Random isotopes in a harmonic square-kagome lattice: the zero-point energy

Atoms of mass 1 on the infinite square-kagome lattice (a square array of squares of A sites, whose facing sides form triangles with a shared tip B) have one displacement x each. An A site (2/3 of all) has 2 square bonds and 2 tip bonds, and a B site has 4 tip bonds. A bond costs ½K(x_i − x_j)², with K = 1 (square) and 3 (tip). Independently, with probability 1/4, each A atom has its mass multiplied by 3.
Bound the quantum ground-state energy per atom, e, with ħ = 1.

Bounds and ranges, including those in percent, are rounded outwards (lower ends down, upper ends up). Gaps and other percentages come from the printed bounds.

Let ξ = 1 or 1/3 be the factor on an A atom's inverse mass, so that ξ_k = ⟨ξᵏ⟩ = 5/6, 7/9, 41/54, 61/81. With D the force-constant matrix in mass-weighted coordinates, e = ½ tr √D per atom. This is 1.443825 to 1.443877 if every ξ = 1, and 1.068815 to 1.068857 if every ξ = 1/3. It is jointly concave in the ξ's and, as a trace norm, jointly convex in their square roots. By Jensen's inequality, the uniform crystal with ξ = 5/6 gives e ≤ 1.36589, and that with ξ = 0.7998 ≤ ⟨√ξ⟩² gives e ≥ 1.34926. With Φ the force constants, D has the spectrum of D′ = √Φ M⁻¹ √Φ, which is linear in the ξ's. Raising one ξ lowers D′^(−1/2), and with it the slope of e in any other, so e is also concave in the probability. Two pure domains thus give e ≥ 3/4 × 1.443825 + 1/4 × 1.068815 ≥ 1.35007.

At most μ₀ = 1 mode per atom can have ω > 0. The moments μ_k = tr Dᵏ per atom are sums over closed walks on the atoms. Staying has the weight 8/m on A and 12/m on B, and stepping along a bond −K/m. Using one A atom j times brings a factor ξ_j:
μ₁ = 4 + (16/3)ξ₁ = 76/9
μ₂ = 48 + 24ξ₁ + (128/3)ξ₂ + (4/3)ξ₁² = 919/9
μ₃ = 576 + 432ξ₁ + 288ξ₂ − 36ξ₁² + (1024/3)ξ₃ + 32ξ₁ξ₂ = 114607/81
μ₄ = 6912 + 6912ξ₁ + 5040ξ₂ + 72ξ₁² + 3072ξ₃ − 672ξ₁ξ₂ + (8192/3)ξ₄ + (1024/3)ξ₁ξ₃ + 172ξ₂² + (8/3)ξ₁²ξ₂ + (4/3)ξ₁⁴ = 251009/12

Now 2e sums ω over the modes, and μ_k sums ω²ᵏ. By Hölder's inequality, e ≤ ½√(μ₀μ₁) ≤ 1.4530 and e ≥ ½√(μ₁³/μ₂) ≥ 1.2141. Polynomials that are nonnegative for ω ≥ 0 and have no odd power beyond ω, summed over the modes, do better:
(ω − 2)²(ω − 4)²(ω² + 12ω + 44) = ω⁶ − 48ω⁴ + 1200ω² − 3456ω + 2816 ≥ 0, so 6912e ≤ 2816μ₀ + 1200μ₁ − 48μ₂ + μ₃, or e ≤ 1.3691.
ω(ω − 3)²(ω − 4)²(61ω³ + 854ω² + 4309ω + 8232) = 61ω⁸ − 3194ω⁶ + 64621ω⁴ − 762480ω² + 1185408ω ≥ 0, so 2370816e ≥ 762480μ₁ − 64621μ₂ + 3194μ₃ − 61μ₄, or e ≥ 1.3005.

Such polynomials with n double roots need the moments up to μ_2n, and the best roots are Gauss nodes. The moments are exact, from an expansion in the fluctuations of ξ with the listed number of terms.
n | μ_2n/μ_(2n−1) | terms | e ≥ | e ≤ | gap/upper bound | seconds from n − 1 to n
2 | 14.8 | 123 | 1.312 | 1.368 | 4.1% | 0.003
3 | 15.6 | 449 | 1.3347 | 1.3560 | 1.6% | 0.003
4 | 16.0 | 1607 | 1.3428 | 1.3533 | 0.78% | 0.007
5 | 16.2 | 5468 | 1.3462 | 1.3520 | 0.43% | 0.02
6 | 16.4 | 18538 | 1.3478 | 1.3515 | 0.27% | 0.06
8 | 16.6 | 201905 | 1.34930 | 1.35094 | 0.12% | 0.8
10 | 16.8 | 2138520 | 1.34988 | 1.35076 | 0.065% | 11
The moments haven't caught up with the lower bound from uniform crystals, and 1.35007 ≤ e ≤ 1.35076.

The random mixture lies at most 0.051% above two pure domains. At other probabilities, with n = 9 or the domains for the lower bound:
probability | μ₁ | μ₂ | e ≥ | e ≤ | excess over domains
0.1 | 404/45 | 24848/225 | 1.40632 (domains) | 1.40682 | at most 0.036%
0.5 | 68/9 | 2384/27 | 1.25632 (domains) | 1.25726 | at most 0.075%
0.75 | 20/3 | 671/9 | 1.16256 (domains) | 1.16338 | at most 0.070%
0.9 | 92/15 | 4976/75 | 1.10631 (domains) | 1.10690 | at most 0.053%